17 strictly correlated electrons in a super-Gaussian dot with a super-Gaussian core

In the continuous plane, 17 electrons have a density ρ that is the sum of a part ∝ exp(−r³), holding 1, and a part ∝ exp(−r³/125), holding 16. Pairs at distance d repel with w = 1/d. V is the least mean repulsion of any plan, a joint distribution of the 17 positions with density ρ.

Bounds on V and on integrals are rounded outwards (lower ones down, upper ones up), and percentages come from the printed numbers unless stated otherwise. The tangent's constant term is rounded down.

For a closed-form bound, project each position stereographically to a unit vector X in three dimensions, with r = 2.7 on the equator. Then 1/d = cc′/|X − X′| for c² = 5.4/(7.29 + r²). By its tangent in |X − X′|² near 1.45², 1/|X − X′| is at least 0.7064 + 0.328 X·X′. The pair sums are squares of Σc and ΣcX less self-terms, and a mean square is at least the squared mean. With ∫ρc ≥ 9.373, ∫ρc² ≤ 5.587 and |∫ρcX| ≥ 0.24, this gives V ≥ ½[0.7064(9.373² − 5.587) + 0.328(0.24² − 5.587)] ≥ 28.1.

Upper bounds. The mean number N(r) within r is 1, 2, … at r = 0.783, 1.24, 1.69, 2.09, 2.43, 2.74, 3.04, 3.33, 3.61, 3.90, 4.19, 4.51, 4.85, 5.24, 5.72, 6.41. Cut ρ into 1700 thin annuli of equal weight, deal them into 100 equally likely configurations, optimize each one's angles and rotate it at random. Placing electrons at N(r) = t, 1 + t, 2 + t, … for 0 < t < 1 gives V ≤ 32.5193, the zigzag t, 2 − t, 2 + t, 4 − t, 4 + t, … gives 32.4512, and annealing the deal gives 32.4142 (8 s).

Lower bounds. Suppose w ≥ g = u(r) + u(r′) + Σ_{l≤L} K_l(r, r′) cos lθ at all radii and mutual angles θ, where each kernel K_l is positive semidefinite. Summed over all pairs and self-pairs, its term is a sum of squared multipole moments, which average at least those of ρ (zero for l > 0). So V ≥ 16∫ρu + ½∬ρρK₀ − ½Σ∫ρK_l(r, r). A semidefinite program finds g in 20 radial splines, and interval arithmetic checks it everywhere, lowering it slightly where needed. Gaps to the best plan are relative to its repulsion:
L | unknowns | V ≥ | gap | time | g at r = r′ = 3.5
0 | 210 | 22.6373 | 30% | 4 s | 0.143
1 | 420 | 28.6642 | 12% | 6 s | 0.202 + 0.088 cos θ
2 | 630 | 30.8517 | 4.8% | 6 s | 0.236 + 0.138 cos θ + 0.045 cos 2θ
3 | 840 | 31.7691 | 2.0% | 7 s | 0.259 + 0.172 cos θ + 0.072 cos 2θ + 0.025 cos 3θ
4 | 1050 | 32.1587 | 0.79% | 11 s | 0.275 + 0.198 cos θ + 0.093 cos 2θ + 0.041 cos 3θ + 0.014 cos 4θ
6 | 1470 | 32.3747 | 0.12% | 18 s | 0.293 + 0.226 cos θ + 0.116 cos 2θ + 0.060 cos 3θ + 0.029 cos 4θ + 0.012 cos 5θ + 0.003 cos 6θ
8 | 1890 | 32.3866 | 0.085% | 22 s | 0.296 + 0.232 cos θ + 0.121 cos 2θ + 0.064 cos 3θ + 0.032 cos 4θ + 0.014 cos 5θ + 0.005 cos 6θ + 0.001 cos 7θ
12 | 2730 | 32.3873 | 0.083% | 37 s | 0.296 + 0.231 cos θ + 0.120 cos 2θ + 0.064 cos 3θ + 0.032 cos 4θ + 0.014 cos 5θ + 0.005 cos 6θ + 0.001 cos 7θ
Terms of g under 0.0005 in size are left out.

So 32.3873 ≤ V ≤ 32.4142. What follows is uncertified. In the best plan, multipole fluctuations account for 3% of the unrounded gap (l = 0), 4% (l = 1), 4% (l = 2), 6% (l = 3) and 6% (l = 4). The rest is any other l, w − g on the plan's pairs, and discretization.

The bound's derivative approximates the Kantorovich potential v = δV/δρ; a trap −v would balance the repulsion. The last three columns are averages over the best plan, for an electron at r and for the count within r:
r | N(r) | ρ | v − v(7.6) | r² × outward force | distance to nearest neighbour | count's variance
0.33 | 0.20 | 0.57 | 3.83 | 0.03 | 1.6 | 0.2
0.59 | 0.60 | 0.51 | 3.73 | 0.15 | 1.5 | 0.2
1.4 | 2.35 | 0.24 | 3.27 | 1.22 | 1.7 | 0.5
2.1 | 4.04 | 0.21 | 2.83 | 2.72 | 2.0 | 0.6
2.7 | 5.86 | 0.19 | 2.46 | 4.56 | 2.1 | 0.1
3.2 | 7.56 | 0.17 | 2.15 | 6.49 | 2.3 | 2.1
3.7 | 9.31 | 0.15 | 1.83 | 8.71 | 2.4 | 0.2
4.2 | 11.02 | 0.12 | 1.52 | 10.84 | 2.5 | 0.9
4.8 | 12.86 | 0.093 | 1.16 | 13.05 | 2.7 | 1.9
5.5 | 14.57 | 0.060 | 0.793 | 14.58 | 3.2 | 0.5
6.8 | 16.36 | 0.018 | 0.253 | 16.15 | 3.8 | 0.4
7.6 | 16.78 | 0.0067 | 0 | 16.55 | 4.3 | 0.2

How closely the rounded series for g follow w at r = r′ = 3.5 (rounded and not yet lowered, they can slightly exceed it):
θ | w | L = 1 | L = 2 | L = 4 | L = 12
15° | 1.094 | 0.287 | 0.408 | 0.583 | 0.688
30° | 0.552 | 0.278 | 0.378 | 0.486 | 0.522
45° | 0.373 | 0.264 | 0.334 | 0.372 | 0.373
60° | 0.286 | 0.246 | 0.283 | 0.280 | 0.284
75° | 0.235 | 0.225 | 0.233 | 0.224 | 0.235
90° | 0.202 | 0.202 | 0.191 | 0.196 | 0.203
105° | 0.180 | 0.179 | 0.161 | 0.179 | 0.181
120° | 0.165 | 0.158 | 0.145 | 0.164 | 0.166
150° | 0.148 | 0.126 | 0.139 | 0.143 | 0.148
180° | 0.143 | 0.114 | 0.143 | 0.143 | 0.143

Each program's dual is a relaxed pair distribution. In any plan 17 + 2⟨Σ_{i<j} cos lθ⟩ is a mean square, but these distributions need to keep it nonnegative only for l ≤ L:
l | L = 1 | L = 2 | L = 4 | L = 12 | plan
1 | 0.1 | 0.3 | 0.1 | 0.1 | 0.1
2 | −246 | 0.4 | 1.4 | 1.0 | 1.1
3 | 62 | −229 | 1.2 | 3 | 4
4 | 262 | 74 | 6 | 1.6 | 1.4
5 | −53 | 38 | −167 | 11 | 16
6 | −201 | 225 | 92 | 13 | 10